Blume–Emery–Griffiths model on the hcp lattice, with J₁, J₁′, J₂, K₁ and D

The infinite hcp lattice consists of the integer points (x, y, z) with x − y ≡ 0 mod 3 for even z and x − y ≡ 1 mod 3 for odd z, with metric R² = x² + xy + y² + 2z². Each site has a spin S = 0 or ±1, and H = Σ J SᵢSⱼ + Σ K Sᵢ²Sⱼ² + Σ D Sᵢ², counting each pair once, with couplings labelled by symmetry class.

class | R² | example | pairs per site
1 | 3 | (0,0,0) to (1,1,0), Δz = 0 | 3
1′ | 3 | (0,0,0) to (1,0,1), Δz = ±1 | 3
2 | 6 | (0,0,0) to (0,2,1) | 3

Bound the ground-state energy per site, E₀, for (J₁, J₁′, J₂, K₁, D) = (5, 1, 4, 1, −3), (4, 4, 1, −1, −2), (3, −3, −1, 1, 1), (5, −3, −1, −2, 5), (4, 4, 1, 1, 5), (6, 2, 1, 1, 4) and (−3, −2, 2, 3, 3).

With spatial averages Q = ⟨S²⟩, C = ⟨SᵢSⱼ⟩ and X = ⟨Sᵢ²Sⱼ²⟩, the energy per site is E = 3J₁C₁ + 3J₁′C₁′ + 3J₂C₂ + 3K₁X₁ + DQ. An inequality that holds in every state of a small cluster can be averaged over all the cluster's symmetry images. That makes it a linear constraint on these moments in any configuration, periodic or not. Below, a, b, c, … are the values on a cluster's sites, in order, and brackets give the classes of their pairs. Each step adds a constraint that the last optimum violates, and minimizes E again. The steps were picked from a wider search, with the final certificate known.

For (5, 1, 4, 1, −3), E = −3Q + 15C₁ + 3C₁′ + 12C₂ + 3X₁. Term by term, E ≥ −33 at the moments (Q, C₁, C₁′, C₂, X₁) = (1, −1, −1, −1, 0).
On the pair a (0,0,0), b (1,1,0) [in class 1], ab + a²b² ≥ 0 in all 3² states, so L₁ = C₁ + X₁ ≥ 0. It was −1 at the last optimum; now linear programming gives E ≥ −30 at (1, −1, −1, −1, 1).
On the right triangle a (0,0,0), b (1,1,0), c (0,2,1) [ab in class 1; bc in 1′; ac in 2], a² + c² + ab + 2ac + bc ≥ 0 in all 3³ states, so L₂ = 2Q + C₁ + C₁′ + 2C₂ ≥ 0. It was −2; now E ≥ −24 at (1, −1, 1, −1, 1).
On (0,0,0), (1,1,0), (−1,2,0) [all pairs in class 1], 2a² + 2b² + 2c² + 3ab + 3ac + 3bc − a²b² − a²c² − b²c² ≥ 0 in all 3³ states, so L₃ = 2Q + 3C₁ − X₁ ≥ 0. It was −2; now E ≥ −39/2 at (1, −1/2, 1/2, −1, 1/2).
On the sites of L₁, −a² − b² + a²b² ≥ −1 in all 3² states, so L₄ = 1 − 2Q + X₁ ≥ 0. It was −1/2; now E ≥ −16 at (1, −1/3, 1/3, −1, 1).
The certificate is E + 16 = 3L₂ + 4L₃ + 7L₄ + 3(1 − Q) + 6(1 + C₂), in which no term is negative. From above, a search of periodic cells suggests S = −1 where x + y + z ≡ 0 mod 2; otherwise S = +1 (4-site cell). Per cell SᵢSⱼ sums to −4 over 12, 4 over 12 and −12 over 12 pairs, which matches the optimum, so E₀ = −16.
Relative to the ordering energy (a uniformly random configuration’s energy minus this one’s), −2/3 + 16 = 46/3, the gap went 111%, 91%, 52%, 23%, 0, and dropping one constraint reopens it to 33% (L₂), 52% (L₃) or 23% (L₄). The simpler choice of S = 0 everywhere has moments (0, 0, 0, 0, 0), so the certificate's nonzero terms are L₄ = 1, 1 − Q = 1 and 1 + C₂ = 1, and it lies 7·1 + 3·1 + 6·1 = 16 above the lower bound.

For (4, 4, 1, −1, −2), E = −2Q + 12C₁ + 12C₁′ + 3C₂ − 3X₁. With L₁ to L₄, E ≥ −22 at (1, −1/3, −1, −1/3, 1).
On (0,0,0), (1,1,0), (1,0,1) [ab in 1; ac, bc in 1′], a² + b² + ab + ac + bc − a²b² ≥ 0 in all 3³ states, so L₅ = 2Q + C₁ + 2C₁′ − X₁ ≥ 0. It was −4/3; now E ≥ −15 at (1, −1/3, −1/3, −2/3, 1).
On the sites of L₂, a² + b² + ab + ac + bc − a²b² ≥ 0 in all 3³ states, so L₆ = 2Q + C₁ + C₁′ + C₂ − X₁ ≥ 0. It was −1/3; now E ≥ −14 at (1, −1/3, −1/3, −1/3, 1).
On a (0,0,0), b (1,1,0), c (−1,2,0), d (1,0,1), e (0,2,1), add these lines, whose means follow the arrows:
  a² + c² + d² + e² → 4Q
  ab + ac + bc + de → 4C₁
  ad + bd + be + ce → 4C₁′
  ae + cd → 2C₂
  −(a²c² + d²e²) → −2X₁
Over 3⁵ states the least sum is 0, so L₇ = 2Q + 2C₁ + 2C₁′ + C₂ − X₁ ≥ 0. It was −2/3; now E ≥ −12 at (1, −1/3, −1/3, 1/3, 1).
The certificate is E + 12 = L₃ + 4L₄ + 3L₅ + 3L₇ + 8(1 − Q). Take S = −1 where y + 2z ≡ 0, 1 mod 4; otherwise S = +1 (8-site cell). Per cell SᵢSⱼ sums to −8 over 24, −8 over 24 and 8 over 24 pairs, which matches the optimum, so E₀ = −12.
Relative to the ordering energy, −8/3 + 12 = 28/3, the gap went 107%, 32%, 21%, 0, and dropping one constraint reopens it to 21% (L₃), 21% (L₄), 21% (L₅) or 21% (L₇). For general couplings the multipliers are (2J₁ − J₁′ − 2J₂)/2 on L₃, J₁ + J₁′ − J₂ + 3K₁ on L₄, (3J₁′ − 6J₂)/2 on L₅, 3J₂ on L₇ and −6K₁ − D on (1 − Q). Varying J₂ alone, the proof holds for 0 ≤ J₂ ≤ 2. Below 0 the structure is beaten by S = −1 where x + y ≡ 0 mod 2; otherwise S = +1 (4-site cell), with moments (1, −1/3, −1/3, 1, 1). Above 2 it is beaten by S = −1 where x + y + z ≡ 0 mod 2; otherwise S = +1 (4-site cell), with moments (1, −1/3, 1/3, −1, 1).

For (3, −3, −1, 1, 1), E = Q + 9C₁ − 9C₁′ − 3C₂ + 3X₁. With L₁ to L₇, E ≥ −40/3 at (2/3, −1/3, 1, 1, 1/3).
On (0,0,0), (1,0,1) [in class 1′], the integer N = a−b has ⟨N⟩ = 0 and ⟨N²⟩ = 2Q − 2C₁′, so N(N−1) ≥ 0 gives L₈ = Q − C₁′ ≥ 0. It was −1/3; now E ≥ −11 at (1, −1/3, 1, 1, 1).
On the sites of L₅, (a+b−2c)(a+b−2c−1) ≥ 0 gives L₉ = 3Q + C₁ − 4C₁′ ≥ 0. It was −4/3; now E ≥ −97/12 at (2/3, −1/3, 5/12, 1, 1/3).
On the sites of L₂, (a+b−2c)(a+b−2c−1) ≥ 0 gives L₁₀ = 3Q + C₁ − 2C₁′ − 2C₂ ≥ 0. It was −7/6; now E ≥ −7 at (1, −1/3, 2/3, 2/3, 1).
On the regular tetrahedron a (2,−1,0), b (0,0,0), c (1,1,0), d (1,0,1), add:
  −(a² + b² + c²) → −3Q
  ab + ac + bc → 3C₁
  −(ad + bd + cd) → −3C₁′
  a²b² + a²c² + b²c² → 3X₁
Over 3⁴ states the least sum is −2, so L₁₁ = 2 − 3Q + 3C₁ − 3C₁′ + 3X₁ ≥ 0. It was −1; now E ≥ −47/9 at (23/27, −19/81, 47/81, 47/81, 1).
On the regular octahedron a (0,0,0), b (1,1,0), c (−1,2,0), d (1,0,1), e (−1,1,1), f (0,2,1) [ab, ac, bc, de, df, ef in 1; ad, ae, bd, bf, ce, cf in 1′; af, be, cd in 2], N = d+e+f−a−b−c has ⟨N⟩ = 0 and ⟨N²⟩ = 6Q + 12C₁ − 12C₁′ − 6C₂, so N(N−1) ≥ 0 gives L₁₂ = Q + 2C₁ − 2C₁′ − C₂ ≥ 0. It was −110/81; now E ≥ −34/21 at (8/21, 0, 2/7, −4/21, 0).
On the sites of L₁₁, add:
  2d² → 2Q
  ab + ac + bc → 3C₁
  −2(ad + bd + cd) → −6C₁′
  a²b² + a²c² + b²c² → 3X₁
Over 3⁴ states the least sum is 0, so L₁₃ = 2Q + 3C₁ − 6C₁′ + 3X₁ ≥ 0. It was −20/21; now E ≥ −3/2 at (1/2, −1/4, 1/6, −1/3, 1/4).
The certificate is E + 3/2 = (3/8)L₁ + (3/4)L₁₁ + 3L₁₂ + (1/8)L₁₃. Take S = −1 where y ≡ 0 mod 4; S = +1 for 2; otherwise S = 0 (8-site cell). Per cell SᵢSⱼ sums to −4 over 24, 4 over 24 and −4 over 24 pairs, and the moments are (1/2, −1/6, 1/6, −1/6, 1/6), so E₀ = −3/2.
Relative to the ordering energy, 2 + 3/2 = 7/2, the gap went 338%, 271%, 188%, 157%, 106%, 3.4%, 0, and dropping one constraint reopens it to 2.9% (L₁), 14% (L₁₁), 106% (L₁₂) or 3.4% (L₁₃). The simpler choice of S = −1 where x ≡ 0 mod 3; S = +1 for 2; otherwise S = 0 (6-site cell) has moments (2/3, −1/3, 0, 0, 1/3), so the certificate's nonzero term is L₁₃ = 4/3, and it lies (1/8)·(4/3) = 1/6 above the lower bound.

For (5, −3, −1, −2, 5), E = 5Q + 15C₁ − 9C₁′ − 3C₂ − 6X₁. With L₁ to L₁₃, E ≥ −220/27 at (23/27, −19/81, 47/81, −7/9, 1).
On the sites of L₅, a² + b² + ab − ac − bc − a²b² ≥ 0 in all 3³ states, so L₁₄ = 2Q + C₁ − 2C₁′ − X₁ ≥ 0. It was −56/81; now E ≥ −8 at (1, −1/3, 1/3, −1/3, 1).
The certificate is E + 8 = (5/2)L₃ + 3L₁₂ + (3/2)L₁₄ + 6(1 − Q) + 2(1 − X₁). Take S = −1 where y ≡ 0, 1 mod 4; otherwise S = +1 (8-site cell). Per cell SᵢSⱼ sums to −8 over 24, 8 over 24 and −8 over 24 pairs, which matches the optimum, so E₀ = −8.
Relative to the ordering energy, 2/3 + 8 = 26/3, the gap went 1.7%, 0, and dropping one constraint reopens it to 12% (L₃), 46% (L₁₂) or 1.7% (L₁₄). As C₂ = −1/3 + (1/3)L₃ − L₁₂ + L₁₄ + (5/3)(1 − Q) − (4/3)(1 − X₁), any configuration within ε of E₀ has −1/3 − (2/3)ε ≤ C₂ ≤ −1/3 + (2/3)ε.

For (4, 4, 1, 1, 5), E = 5Q + 12C₁ + 12C₁′ + 3C₂ + 3X₁. With L₁ to L₁₄, E ≥ −7/2 at (1/2, 0, −1/2, 0, 0).
On the sites of L₁₁, add:
  2d² → 2Q
  ab + ac + bc → 3C₁
  2(ad + bd + cd) → 6C₁′
  a²b² + a²c² + b²c² → 3X₁
Over 3⁴ states the least sum is 0, so L₁₅ = 2Q + 3C₁ + 6C₁′ + 3X₁ ≥ 0. It was −2; now E ≥ −2 at (2/3, −1/3, −2/9, 1/9, 1/3).
On the regular tetrahedron a (2,−1,0), b (0,0,0), c (1,1,0), d (1,0,1) [ab, ac, bc in 1; ad, bd, cd in 1′], a² + b² + c² + 2ab + 2ac + ad + 2bc + bd + cd ≥ 0 in all 3⁴ states, so L₁₆ = Q + 2C₁ + C₁′ ≥ 0. It was −2/9; now E ≥ −9/5 at (3/5, −1/5, −1/5, −1/5, 1/5).
On the sites of L₁₁, add:
  −(a² + b² + c²) → −3Q
  ab + ac + bc → 3C₁
  ad + bd + cd → 3C₁′
  a²b² + a²c² + b²c² → 3X₁
Over 3⁴ states the least sum is −2, so L₁₇ = 2 − 3Q + 3C₁ + 3C₁′ + 3X₁ ≥ 0. It was −2/5; now E ≥ −3/2 at (1/2, −1/6, −1/6, −1/6, 1/6).
On the regular octahedron a (0,0,0), b (1,1,0), c (−1,2,0), d (1,0,1), e (−1,1,1), f (0,2,1), add:
  a² + b² + c² + d² + e² + f² → 6Q
  2(ab + ac + bc + de + df + ef) → 12C₁
  2(ad + ae + bd + bf + ce + cf) → 12C₁′
  2(af + be + cd) → 6C₂
Over 3⁶ states the least sum is 0, so L₁₈ = Q + 2C₁ + 2C₁′ + C₂ ≥ 0. It was −1/3; now E ≥ −1/2 at (1/2, −1/6, −1/6, 1/6, 1/6).
The certificate is E + 1/2 = (3/8)L₁ + (5/8)L₁₅ + (3/2)L₁₆ + (1/4)L₁₇ + 3L₁₈. Take S = −1 where y + 2z ≡ 0 mod 4; S = +1 for 2; otherwise S = 0 (8-site cell). Per cell SᵢSⱼ sums to −4 over 24, −4 over 24 and 4 over 24 pairs, which matches the optimum, so E₀ = −1/2.
Relative to the ordering energy, 14/3 + 1/2 = 31/6, the gap went 58%, 29%, 25%, 19%, 0, and dropping one constraint reopens it to 1.4% (L₁), 16% (L₁₅), 4.8% (L₁₆), 1.9% (L₁₇) or 19% (L₁₈). For general couplings the multipliers are (3J₁ − 15J₁′ + 15J₂ + 21K₁ + 3D)/8 on L₁, (3J₁′ + 3K₁ + D − 3J₁ − 3J₂)/8 on L₁₅, (3J₁ − 6J₂ − 3K₁)/2 on L₁₆, (J₁ + J₁′ − J₂ − K₁ − D)/4 on L₁₇ and 3J₂ on L₁₈. Varying J₂ alone, the proof holds for 4/5 ≤ J₂ ≤ 3/2.

For (6, 2, 1, 1, 4), E = 4Q + 18C₁ + 6C₁′ + 3C₂ + 3X₁. With L₁ to L₁₈, E ≥ −7/3 at (2/3, −1/3, 0, 0, 1/3).
The certificate is E + 7/3 = (2/3)L₁ + (7/3)L₄ + (17/6)L₁₂ + (35/6)L₁₈. Take S = −1 where x ≡ 0 mod 3; S = +1 for 2; otherwise S = 0 (6-site cell). Per cell SᵢSⱼ sums to −6 over 18, 0 over 18 and 0 over 18 pairs, which matches the optimum, so E₀ = −7/3.
Relative to the ordering energy, 4 + 7/3 = 19/3, dropping one constraint reopens the gap to 16% (L₁₈). Dropping just L₁, L₄ or L₁₂ costs nothing. For general couplings the multipliers are (12K₁ + 2D − 3J₁)/3 on L₁, (3J₁ − 3K₁ − 2D)/3 on L₄, (6J₁ − 9J₁′ + 9J₂ − 6K₁ − D)/6 on L₁₂, 3J₁′ − 6J₂ on L₁₆ and (6J₁ − 9J₁′ + 27J₂ − 6K₁ − D)/6 on L₁₈. Varying D alone, the proof holds for 3 ≤ D ≤ 15/2. Above 15/2 the structure is beaten by S = 0 everywhere, with moments (0, 0, 0, 0, 0).

For (−3, −2, 2, 3, 3), E = 3Q − 9C₁ − 6C₁′ + 6C₂ + 9X₁. With L₁ to L₁₈, E ≥ −33/2 at (1/2, 1, 1/2, −1, 0).
On the sites of L₁, −ab + a²b² ≥ 0 in all 3² states, so L₁₉ = −C₁ + X₁ ≥ 0. It was −1; now E ≥ −9 at (1, 1, 1, −1, 1).
On the sites of L₂, (3b−a−2c)(3b−a−2c−1) ≥ 0 gives L₂₀ = 7Q − 3C₁ − 6C₁′ + 2C₂ ≥ 0. It was −4; now E ≥ −141/25 at (17/25, 9/25, 7/25, −1, 9/25).
On (0,0,0), (0,2,1) [in class 2], a² + b² + 2ab ≥ 0 in all 3² states, so L₂₁ = Q + C₂ ≥ 0. It was −8/25; now E ≥ −5 at (1, 1, 1/3, −1, 1).
On the sites of L₂, (2b−a−c)(2b−a−c−1) ≥ 0 gives L₂₂ = 3Q − 2C₁ − 2C₁′ + C₂ ≥ 0. It was −2/3; now E ≥ −21/5 at (3/5, 1/5, 2/5, −3/5, 1/5).
On the square a (0,0,0), b (1,1,0), c (−1,1,1), d (0,2,1) [ab, cd in 1; ac, bd in 1′; ad, bc in 2], N = b+c−a−d has ⟨N⟩ = 0 and ⟨N²⟩ = 4Q − 4C₁ − 4C₁′ + 4C₂, so N(N−1) ≥ 0 gives L₂₃ = Q − C₁ − C₁′ + C₂ ≥ 0. It was −3/5; now E ≥ −3/2 at (1/2, 0, 1/6, −1/3, 0).
On a (2,−1,0), b (0,0,0), c (3,0,0), d (1,1,0), e (−1,2,0), f (1,0,1), add:
  3f² − (a² + b² + d²) → 0
  −(ac + be + cd + de) → −4C₁
  −(af + bf) − 2df → −4C₁′
  2(cf + ef) → 4C₂
  a²b² + a²c² + a²d² + b²d² + b²e² + c²d² + d²e² → 7X₁
Over 3⁶ states the least sum is −1, so L₂₄ = 1 − 4C₁ − 4C₁′ + 4C₂ + 7X₁ ≥ 0. It was −1; now E ≥ −3/4 at (1/4, 0, 1/12, −1/6, 0).
The certificate is E + 3/4 = 3L₁₉ + 3L₂₃ + (3/4)L₂₄ + (3/4)X₁. Take S = −1 at (0,0,0); S = +1 at (0,2,1); otherwise S = 0, with periods (0,0,2), (2,2,0), (−2,4,0) (8-site cell). Per cell SᵢSⱼ sums to 0 over 24, 0 over 24 and −6 over 24 pairs, and the moments are (1/4, 0, 0, −1/4, 0), so E₀ = −3/4.
Relative to the ordering energy, 6 + 3/4 = 27/4, the gap went 233%, 122%, 72%, 63%, 51%, 11%, 0, and dropping one constraint reopens it to 44% (L₁₉), 33% (L₂₃) or 11% (L₂₄). The simpler choice of S = −1 where x + y + z ≡ 0 mod 2; otherwise S = 0 (4-site cell) has moments (1/2, 1/6, 1/3, 0, 1/6), so the certificate's nonzero terms are L₂₄ = 1/6 and X₁ = 1/6, and it lies (3/4)·(1/6) + (3/4)·(1/6) = 1/4 above the lower bound.

The searches whose results were kept took 0.7 s.